Inner projections for two particles on a 4-sphere, with Rydberg-dressed repulsion

Two spin-½ fermions on the surface of a 4-sphere in ℝ⁵ have H = −½(∇₁² + ∇₂²) + V, with V = 20/(1 + r⁶) along the chord r, for unit radius. E is the second level of symmetry ³D°, whose states are functions of r times (x₁y₂ − x₂y₁)(z₁ + z₂) + (x₁z₂ − x₂z₁)(y₁ + y₂).

Bounds are rounded outwards (lower ones down, upper ones up). Gaps come from the printed numbers.

Write the state as f(r) times the free state with orbital momenta 1 and 2. On f, H = 7 + K + V, and means ⟨…⟩ have the weight r⁵(4 − r²)³ on [0, 2]. Here Krᵏ = ¼k(k + 12) rᵏ − k(k + 4) rᵏ⁻², so Kr² = −12 + 7r² and Kr³ = −21r + (45/4)r³. Its levels are 0, 7, 16, 27, … ⟨Krᵏ⟩ = 0 and ⟨r⟩ = 1280/1001 give ⟨r²⟩ = 12/7, ⟨r³⟩ = 1024/429, ⟨r⁴⟩ = 24/7, ⟨r⁵⟩ = 12288/2431, ⟨r⁶⟩ = 160/21, ⟨r⁷⟩ = 49152/4199, ⟨r⁸⟩ = 128/7, ⟨r⁹⟩ = 65536/2261, ⟨r¹⁰⟩ = 512/11, ⟨r¹¹⟩ = 3932160/52003 and ⟨r¹²⟩ = 4096/33.

Schwarz's inequality gives V ≥ |g⟩⟨g|/⟨g²/V⟩ for any g. Choosing g = (K − ε)f makes this weaker repulsion solvable: it lifts as many of K's levels above ε as the quadratic form G = ⟨fg⟩ + ⟨g²/V⟩ has negative directions. Try f = 1 − (7/12)r², with Kf = 7 − (49/12)r² and 1/V = (1 + r⁶)/20:
⟨f²⟩ = ⟨1 − (7/6)r² + (49/144)r⁴⟩ = 1 − 2 + 7/6 = 1/6
⟨(1 + r⁶)f²⟩ = ⟨1 − (7/6)r² + (49/144)r⁴ + r⁶ − (7/6)r⁸ + (49/144)r¹⁰⟩ = 3175/1386.
So G = (635/5544)(ε − 7)² − (1/6)(ε − 7), negative from 7.000 to 8.455. Hence E − 7 ≥ 8.455.

At ε = 12.51, one of two levels must be lifted:
f = 1 − 8.42r² + 5.38r³
g = 88.53 − 112.98r + 46.3942r² − 6.7788r³
⟨fg⟩ ≈ −13.918
⟨g²/V⟩ ≈ 13.903.
G ≈ −0.015 < 0, so E − 7 ≥ 12.51. Bazley's projection on 2, 3, 4, 8 and 16 of K's eigenfunctions gives 10.651, 12.720, 12.725, 12.81312 and 12.81402014.

Building f from the first n of 1, r², r³, …, with Rayleigh–Ritz in the same, encloses E − 7. Gaps are relative to V's shift of this level, about 5.81.
n | lower | upper | gap | time
3 | 12.51 | 12.96 | 7.7% | 20 ms
4 | 12.72 | 12.83 | 1.9% | 20 ms
6 | 12.8053 | 12.8148 | 0.16% | 30 ms
8 | 12.81318 | 12.81408 | 0.015% | 40 ms
12 | 12.8140124 | 12.8140206 | 0.00014% | 80 ms
16 | 12.814020159 | 12.814020249 | 1.5×10⁻⁶% | 0.14 s
So 19.814020159 ≤ E ≤ 19.814020249.